Casimir bounds for spins 1/2 on a triakis octahedron

All 14 sites have spin s = 1/2. H = Σ J Sᵢ·Sⱼ over 36 bonds:
J = 1 on the path 1–2–…–13, 1–4, 1–12, 2–4, 2–6, 2–7, 2–8, 2–12, 2–14, 3–6, 4–6, 4–10, 4–12, 4–13, 5–10, 6–8, 6–9, 6–10, 8–10, 8–11, 8–12, 8–14, 10–12, 10–13, 12–14
Bound E₀, the lowest of its 16,384 energies, by splitting H into solvable pieces.

Bounds are rounded outwards (lower ones down, upper ones up). Gaps, the slack and its shares come from the printed numbers.

If H is a sum of pieces, E₀ is at least the sum of their lowest eigenvalues. S(A) sums the spins on the sites A, so S(A)² = Σ s(s+1) + 2Σ Sᵢ·Sⱼ. Two such spins of sizes a and b, coupled to c (written a ⊗ b → c), have S(A)·S(B) = [c(c+1) − a(a+1) − b(b+1)]/2. Images are under the 48 symmetries generated by (3 14)(4 12)(5 11)(6 8), (2 4)(5 7)(8 10)(13 14) and (1 3 7 14)(4 6 8 12)(5 9 11 13).

Minimizing each bond, E₀ ≥ −36×(1/2)×(1/2 + 1) = −27. That would need S₂·S(1,3,4,6,7,8,12,14) = −8×0.75 = −6, below its minimum −2.5.

A star is a site with some of its neighbours. A linear program shares the couplings among stars:
  0.5 S₂·S(1,3,4,7,8,14) ≥ −0.5×(1/2)×(3 + 1) = −1 [12 images]
Pairs in several pieces get their full J: 2×0.5 = 1 on 1–2, 2–4 (and pairs equivalent by symmetry). So E₀ ≥ −12×1 = −12. No weights do better: ⟨Sᵢ·Sⱼ⟩ = −0.375 on 1–2; −0.25 on 2–4 (and images) obeys all such inequalities at this energy. But it makes S(1,2,4,12)² = 3 + 2×(−3×0.375 − 3×0.25) = −0.75, below its minimum 0.

Adding triangles and tetrahedra:
  0.25 S(1,2,4)² ≥ 0.25×(1/2)×(3/2) = 0.1875 [24 images]
Pairs in several pieces get their full J: 2×0.5 = 1 on 1–2, 2–4 (and pairs equivalent by symmetry). Subtract the squares' s(s+1) terms, 18×0.75 = 13.5. So E₀ ≥ 24×0.1875 − 13.5 = −9. Bicliques such as S(2,4)·S(1,3,6,12) gain nothing.

S(A)², S(B)² and S(A)·S(B) commute, so mixed pieces are solvable too, bonded or not:
  (139/500) S₂·S(1,3,4,6,7,8,12,14) + (17/500) S(1,3,4,6,7,8,12,14)² is least at 1/2 ⊗ 2 → 3/2: (139/500)×(−3/2) + (17/500)×6 = −213/1000 [6 images]
  −(3/250) S(1,2,3)·S(5,8,10) + (3/500) S(1,2,3)² + (1/500) S(5,8,10)² is least at 3/2 ⊗ 3/2 → 3: −(3/250)×(9/4) + (3/500)×(15/4) + (1/500)×(15/4) = 3/1000 [48 images]
  −(1/250) S(1,2)·S(5,6,10) + (1/1000) S(1,2)² + (1/500) S(5,6,10)² is least at 1 ⊗ 1/2 → 3/2: −(1/250)×(1/2) + (1/1000)×2 + (1/500)×(3/4) = 3/2000 [48 images]
  (51/100) S₁·S(2,4,12) + (17/200) S(2,4,12)² is least at 1/2 ⊗ 3/2 → 1: (51/100)×(−5/4) + (17/200)×(15/4) = −51/160 [8 images]
  −(17/125) S₁·S₃ ≥ −(17/125)×(1/2)×(1/2) = −17/500 [12 images]
  −(1/250) S₁·S₅ ≥ −(1/250)×(1/2)×(1/2) = −1/1000 [12 images]
  −(2/125) S₂·S₁₀ ≥ −(2/125)×(1/2)×(1/2) = −1/250; likewise S₄·S₈ and S₆·S₁₂
Pairs in several pieces get their full J: 51/100 + 139/500 + 2×17/250 + 4×3/250 + 6×1/250 + 2×1/500 = 1 on 1–2; 2×17/250 + 4×3/250 − 4×3/250 − 17/125 = 0 on 1–3; 17/250 − 5×1/250 − 4×3/250 = 0 on 1–5; 2×17/250 + 2×1/250 − 6×1/250 − 10×3/250 = 0 on 1–6; 2×139/500 + 2×17/100 + 2×17/250 + 8×1/250 − 4×1/250 − 4×3/250 = 1 on 2–4; 4×17/250 − 16×1/250 − 16×3/250 − 2/125 = 0 on 2–10 (and pairs equivalent by symmetry). Subtract the squares' s(s+1) terms, (651/125)×(3/4) = 1953/500. So E₀ ≥ −6×213/1000 + 48×3/1000 + 48×3/2000 − 8×51/160 − 12×17/500 − 12×1/1000 − 3×1/250 − 1953/500 = −159/20.

Any state's mean energy bounds E₀ from above. A collinear state with 2, 4, 8, 10 down frustrates 1–12, 2–4, 2–8, 3–6, 4–10, 5–6, 6–7, 6–9, 8–10, 11–12, 12–13, 12–14 and gives −24×0.25 + 12×0.25 = −3. In a coupled state Sᵢ acts as gᵢS(A) (projection theorem), with g = 1 at first. Joining A to B adds the energy K times the product S(A)·S(B), where K = Σ J gᵢgⱼ over the bonds between them:
  Align S(1,14) to 1: g = 1/2.
  Align S(3,5) to 1: g = 1/2.
  Align S(7,9) to 1: g = 1/2.
  Align S(11,13) to 1: g = 1/2.
  S(3,5) with S₄, 1 ⊗ 1/2 → 1/2: product (0.75 − 2 − 0.75)/2 = −1, K = 2×1×(1/2) = 1, energy −1; g scales by (2 − 1)/0.75 = 4/3 and −1/3.
  S(1,14) with S₂, 1 ⊗ 1/2 → 1/2: product (0.75 − 2 − 0.75)/2 = −1, K = 2×1×(1/2) = 1, energy −1; g scales by (2 − 1)/0.75 = 4/3 and −1/3.
  S₁₀ with S(11,13), 1/2 ⊗ 1 → 1/2: product (0.75 − 0.75 − 2)/2 = −1, K = 2×1×(1/2) = 1, energy −1; g scales by (0.75 − 1)/0.75 = −1/3 and 4/3.
  S(1,2,14) with S(10,11,13), 1/2 ⊗ 1/2 → 1: product (2 − 0.75 − 0.75)/2 = 0.25, K = 0, energy 0; g scales by 1/2 and 1/2.
  S(7,9) with S₈, 1 ⊗ 1/2 → 1/2: product (0.75 − 2 − 0.75)/2 = −1, K = 2×1×(1/2) = 1, energy −1; g scales by (2 − 1)/0.75 = 4/3 and −1/3.
  S(3,4,5) with S(7,8,9), 1/2 ⊗ 1/2 → 1: product (2 − 0.75 − 0.75)/2 = 0.25, K = 0, energy 0; g scales by 1/2 and 1/2.
  S(3,4,5,7,8,9) with S₆, 1 ⊗ 1/2 → 1/2: product (0.75 − 2 − 0.75)/2 = −1, K = 4×1×(1/3) + 2×1×(−1/6) = 1, energy −1; g scales by (2 − 1)/0.75 = 4/3 and −1/3.
  S(1,2,10,11,13,14) with S₁₂, 1 ⊗ 1/2 → 1/2: product (0.75 − 2 − 0.75)/2 = −1, K = 4×1×(1/3) + 2×1×(−1/6) = 1, energy −1; g scales by (2 − 1)/0.75 = 4/3 and −1/3.
  S(1,2,10…14) with S(3…9), 1/2 ⊗ 1/2 → 1: product (2 − 0.75 − 0.75)/2 = 0.25, K = 8×1×(−2/9)×(4/9) + 4×1×(−2/9)×(−2/9) + 4×1×(−1/3)×(−2/9) = −8/27, energy −2/27.
So E₀ ≤ −6×1 − 2/27 = −164/27, with S = 1.

method | certified E₀ | relative gap to −6.6864
36 bonds | ≥ −27.0000 | 304%
+ 1514 stars | ≥ −12.0000 | 79%
+ 40 triangles and tetrahedra | ≥ −9.0000 | 35%
+ 150 bicliques | ≥ −9.0000 | 35%
137 pieces as above | ≥ −7.9500 | 19%
best mixed pieces found on pairs, ≤ 6 connected sites, stars or bicliques (<0.1 s) | ≥ −7.9066 | 18%
SDP, ⟨O†O⟩ ≥ 0 for O linear in the spins (7 moments, <0.1 s) | ≥ −10.5001 | 57%
SDP, O quadratic (102 moments, 0.1 s) | ≥ −6.9805 | 4.4%
collinear | ≤ −3.0000 | 55%
coupled | ≤ −6.0740 | 9.2%
diagonalization (blocks ≤ 1001, 0.9 s) | −6.6865 to −6.6864 | 0

Uncertified ⟨Sᵢ·Sⱼ⟩, averaged over images, in the ground state (coupled state in brackets): −0.313 (−0.286) on 1–2, 0.069 (0.066) on 2–4. The last split's slack, −6.6864 + 7.95 = 1.2636, divides among its pieces by how far their means in that state (from unrounded correlations) exceed their minima:
piece | mean | minimum | share with images
0.51 S₁·S(2,4,12) + 0.085 S(2,4,12)² | −0.2526 | −51/160 | 42%
−0.012 S(1,2,3)·S(5,8,10) + 0.006 S(1,2,3)² + 0.002 S(5,8,10)² | 0.0087 | 0.003 | 22%
0.278 S₂·S(1,3,4,6,7,8,12,14) + 0.034 S(1,3,4,6,7,8,12,14)² | −0.175 | −0.213 | 18%
−0.136 S₁·S₃ | −0.0215 | −0.034 | 12%
−0.004 S(1,2)·S(5,6,10) + 0.001 S(1,2)² + 0.002 S(5,6,10)² | 0.0028 | 0.0015 | 5%
−0.016 S₂·S₁₀ | 0.0001 | −0.004 | 1%
−0.004 S₁·S₅ | −0.0003 | −0.001 | 1%
Rounding makes the shares total 101%.

Diagonalization finds S = 1 for the ground state. It puts other total spins, led by 0, above −6.2650, so at least 0.4214 higher.